The lowest [3,1]G° level of four electrons on a many-valley donor of charge 6, by projecting the repulsion

In an isotropic effective-mass model, four electrons with spin and valley labels are bound to a fixed charge Z = 6. In the continuum and in effective hartree, H = Σᵢ(pᵢ²/2 − 6/rᵢ) + Σᵢ<ⱼ 1/rᵢⱼ. The sector [3,1]G° has an orbital function of Young symmetry [3,1] (three electrons can share an orbital, but not four), L = 4 and odd parity, with multiplets at E₁ ≤ E₂ ≤ …. Enclose E₁.

Bounds and ranges are rounded outwards (lower ends down, upper ends up), with the blocks' levels rounded down. The shares kept and each step's gap come from the printed numbers.

Without repulsion the orbitals lie at −18/n², and [3,1]G° begins with 1s²2p5g (two levels) at −41.22. So E₁ ≥ −41.22. As Z → ∞ the lowest level becomes 1s²2p5g. The hydrogenic Slater integrals of 1s²2p5g, in units of Z, are F⁰ = 5/8 for 1s²; F⁰ = 59/243, G¹ = 112/2187 for 1s2p; F⁰ = 0.04000, G⁴ = 325/3265173504 for 1s5g; F⁰ = 0.03999, F² = 0.002634, G³ = 1.267×10⁻⁴, G⁵ = 8.897×10⁻⁵ for 2p5g.

For a projector P on pair functions, Cauchy–Schwarz gives 1/r₁₂ ≥ P(P r₁₂ P)⁻¹P (Bazley). With a single function this replaces ⟨1/r₁₂⟩ by 1/⟨r₁₂⟩. At Z = 6 the six pairs of 1s²2p5g [3,1]G° are:
pair | number | ⟨1/r₁₂⟩ | ⟨r₁₂⟩ | share kept
1s² [2]S | 1 | F⁰ = 3.750 | 0.3646 | 73%
1s2p [1,1]P° | 1.5000 | F⁰ − G¹/3 = 1.354 | 0.8969 | 82%
1s2p [2]P° | 0.5000 | F⁰ + G¹/3 = 1.559 | 0.8514 | 75%
1s5g [1,1]G | 0.1667 | F⁰ − G⁴/9 = 0.2400 | 4.590 | 91%
1s5g [2]G | 1.8333 | F⁰ + G⁴/9 = 0.2400 | 4.590 | 91%
2p5g [1,1]G° | 0.3333 | F⁰ − F²/5 + G³/21 − G⁵/33 = 0.2368 | 4.663 | 91%
2p5g [2]G° | 0.6667 | F⁰ − F²/5 − G³/21 + G⁵/33 = 0.2368 | 4.663 | 91%
Summed over pairs, that keeps 5.65 of a repulsion of 7.28.

Let P cover all pairs from 1s, 2p, 5g, so that an electron outside this set feels no repulsion. Lower all omitted orbitals of each l to the first of them, written for instance ≥3d (Fox). This comparison Hamiltonian splits into blocks. The inner block, with all four in the set, has 22 states, starting at −35.558. The others have infinitely degenerate levels. Here are the lowest few, one for each symmetry of the core, which is named by its largest component:
1s² [2]S + ≥3d, ≥4f: −33.248 − 18/9 − 18/16 ≥ −36.373
1s²2p [2,1]P° + ≥6g: −35.488 − 18/36 ≥ −35.988
1s²2p [3]P° + ≥6g: −35.399 − 18/36 ≥ −35.899
1s²5g [2,1]G + ≥3p: −33.532 − 18/9 ≥ −35.532
The first undercuts −35.558, so E₁ ≥ −36.373.

Next we add hydrogenic shells or compact orbitals r^(l+j) exp(−12r), j = 0, 1, …, whose one-electron levels are also replaced by lower bounds. Compact (1,1) means one s and one p in all. At each step E₁ lies above the lesser of the two block columns, and below full CI in the same orbitals, all verified in interval arithmetic. Gaps are relative to 6.739, the best CI energy's rise above −41.22, and times leave out the integrals and the other moves.
step | added | states | inner block's lowest level | lowest other block | CI | gap | seconds | other moves tried, and their gaps
1 | 1s, 2p, 5g | 22 | −35.558 | [2]S + ≥3d, ≥4f at −36.373 | −33.942 | 36% | 0.2 | –
2 | 3d, 6g–7g | 679 | −35.664 | [2,1]P° + ≥8g at −35.765 | −34.120 | 24% | 0.7 | compact (1,1): 27%
3 | compact (1,1) | 1602 | −35.105 | [2,1]P° + ≥8g at −35.206 | −34.207 | 15% | 0.4 | 8g–9g: 23%
4 | compact (2,2,1) | 4470 | −34.901 | [2,1]P° + ≥8g at −35.002 | −34.329 | 10% | 1.1 | 8g–9g: 13%
5 | compact (3,3,2,1) | 16618 | −34.818 | [2,1]P° + ≥8g at −34.919 | −34.416 | 7.5% | 7.5 | 8g–9g: 8.5%
6 | compact (5,4,3,2) | 45476 | −34.773 | [2,1]P° + ≥8g at −34.874 | −34.481 | 5.8% | 13 | 8g–9g: 6.0%
Step 2 moves the limiting block's ≥3d to ≥4d, worth 18(1/9 − 1/16) = 0.875, and the bound, now set by [2,1]P° + ≥8g, gains 0.608. The block [2,1]P° + ≥8g still limits the last step. Further shells weren't added, within the limits set on the ladder. Thus −34.874 ≤ E₁ ≤ −34.481, from step 6.

These diagnostics are uncertified, and use unrounded values. The last CI state's repulsion of 6.24 comes mainly from the pair symmetries below. The fourth column is the share that the projection misses in each step's own CI state. The last is how far the lowest inner level, whichever state that then is, falls if this symmetry's repulsion is dropped.
symmetry | pairs | repulsion | missed at steps 1–6 | fall
[2]S | 1.00 | 3.42 | 27%, 27%, 6.4%, 3.0%, 2.1%, 1.7% | 3.52
[1,1]P° | 1.50 | 1.78 | 18%, 18%, 11%, 5.7%, 2.6%, 1.2% | 1.65
[2]P° | 0.50 | 0.664 | 25%, 24%, 15%, 7.0%, 3.2%, 1.9% | 2.37
[2]G | 1.83 | 0.225 | 9.2%, 0.095%, 0.097%, 0.10%, 0.10%, 0.10% | 0.317
[2]G° | 0.67 | 0.0814 | 9.4%, 0.37%, 0.37%, 0.38%, 0.40%, 0.43% | 0.117
[1,1]G° | 0.33 | 0.0407 | 9.4%, 0.37%, 0.37%, 0.38%, 0.40%, 0.43% | 0.0897
In all 0.092 is missed, 62% of it in [2]S pairs, against a last gap of 0.393 that includes a drop of 0.101 to the block [2,1]P° + ≥8g. Traces aside, the CI state (in brackets, the inner block's) has 1.999 (1.999) s, 1.001 (1.001) p and 1.000 (1.000) g electrons, and in unscreened orbitals it includes 58% (51%) 1s²2p6g, 28% (25%) 1s²2p5g and 12% (11%) 1s²2p7g.

A core with L = 0 and even parity can't couple with a free electron to G°. Separate bounds on the levels of three electrons put the start of the [3,1]G° continuum in [−34.50, −34.48]. The bounds don't show that E₁ lies below the edge, but only that it's bound by at most 0.40. With the inner block's next level in place of its lowest, the best step gives only E₂ ≥ −34.874, which proves no gap above E₁.

Beyond first order, Δ = E₁ + (229/200)Z² − 1.21299Z lies in [−0.932, −0.538]. Projection and CI at other charges give:
Z = 4 (1s, 2p–4p, 3d–4d, 4f, 5g–7g + 14 compact): E₁ in [−14.345, −14.184], Δ in [−0.877, −0.715]
Z = 10 (1s, 2p–3p, 5g–8g + 14 compact): E₁ in [−103.261, −103.047], Δ in [−0.891, −0.676]